Counting the levels of NH⁷⁺ under −2 at R = 6

An electron in ℝ³ has H = −½Δ − 7/r_A − 1/r_B in atomic units, with A and B fixed 6 apart. How many states, not counting spin, lie below E = −2?

Intervals for energies are rounded outwards (lower ends down, upper ends up). The percentage comes from the printed numbers.

The united atom, of charge 8, has n < 4 there, or 1 + 4 + 9 = 14 states. The classical phase space holds 16.5. None of this is a proof.

With ξ = (r_A+r_B)/6, η = (r_B−r_A)/6 and axial angular momentum ±m, 2r_Ar_B(H + 2) splits into
X = −∂(ξ²−1)∂ + m²/(ξ²−1) + 36(ξ²−1) − 48ξ and Y = −∂(1−η²)∂ + m²/(1−η²) + 36(1−η²) − 36η.
Its positive prefactor keeps the number of negative directions, so each pair of eigenvalues with αᵢ + βⱼ < 0 is one level under −2, whose united-atom name has l = j+m and n = i+l+1. On Laguerre and Legendre series X and Y are diagonal plus squares. Dropping all squares gives αᵢ ≥ 12(2i+m+1) − m²/4 − 60 and βⱼ ≥ l(l+1) − 36. Keeping the squares among the first N and L coefficients raises these floors, and setting the other coefficients to zero gives ceilings. That brackets the number of levels at each m:
N | L | m=0 | m=1 | m=2 | m≥3 | states | time
0 | 0 | 0–26 | 0–18 | 0–12 | 0–9 | 0–104 | 1 ms
2 | 3 | 3–22 | 2–12 | 1–7 | 0–2 | 9–64 | 5 ms
3 | 5 | 5–14 | 3–6 | 1–3 | 0–1 | 13–34 | 6 ms
4 | 7 | 6–8 | 3 | 1 | 0 | 14–16 | 6 ms
5 | 9 | 6 | 3 | 1 | 0 | 14 | 7 ms

Here are the eigenvalues, each certified to a unit in its last place, and the last β with which each α has a negative sum. All of them grow with m, so the first empty m ends the list.
m = 0: α = −39.4, −19.2, 5.3, 33.3, …; β = −22.2, 4.0, 26.2, 41.7, …. −39.4 pairs up to 26.2 (1sσ to 3dσ); −19.2 pairs up to 4.0 (2sσ, 3pσ); 5.3 pairs up to −22.2 (3sσ).
m = 1: α = −30.5, −7.9, 18.5, …; β = −8.2, 16.2, 36.0, …. −30.5 pairs up to 16.2 (2pπ, 3dπ); −7.9 pairs up to −8.2 (3pπ).
m = 2: α = −21.4, 3.4, …; β = 6.0, 28.5, …. −21.4 pairs up to 6.0 (3dδ).
m = 3: α = −12.0, …; β = 20.4, …. No sum is negative.
That makes exactly 6 + 2×(3 + 1) = 14 states.

The last level in is 3sσ, in [−2.86, −2.85], and the first out is 4fσ, in [−1.86, −1.85]. Phase space was 18% too high.

At R = 3, X's last terms become 9(ξ²−1) − 24ξ, and Y's 9(1−η²) − 18η.
m = 0: α = −22.1, −13.2, −0.3, 15.6, …; β = −10.3, 3.9, 14.4, 19.9, 26.4, …. −22.1 pairs up to 19.9 (1sσ to 4fσ); −13.2 pairs up to 3.9 (2sσ, 3pσ); −0.3 pairs up to −10.3 (3sσ).
m = 1: α = −19.13, −7.71, 6.84, …; β = −2.32, 10.32, 19.21, …. −19.13 pairs up to 10.32 (2pπ, 3dπ); −7.71 pairs up to −2.32 (3pπ).
m = 2: α = −15.7, −2.3, …; β = 6.0, 17.4, …. −15.7 pairs up to 6.0 (3dδ).
m = 3: α = −12.0, …; β = 14.9, …. No sum is negative.
That makes exactly 7 + 2×(3 + 1) = 15 states. From R = 6, the list gains 4fσ.

At R = 12, X's last terms become 144(ξ²−1) − 96ξ, and Y's 144(1−η²) − 72η.
m = 0: α = −75.2, −31.1, 17.2, 69.2, …; β = −46.1, 4.0, 50.1, 91.6, …. −75.2 pairs up to 50.1 (1sσ to 3dσ); −31.1 pairs up to 4.0 (2sσ, 3pσ); 17.2 pairs up to −46.1 (3sσ).
m = 1: α = −54.3, −8.0, 42.2, …; β = −20.1, 28.1, 72.0, …. −54.3 pairs up to 28.1 (2pπ, 3dπ); −8.0 pairs up to −20.1 (3pπ).
m = 2: α = −33.2, 15.2, …; β = 6.0, 52.2, …. −33.2 pairs up to 6.0 (3dδ).
m = 3: α = −12.0, …; β = 32.2, …. No sum is negative.
That makes exactly 6 + 2×(3 + 1) = 14 states.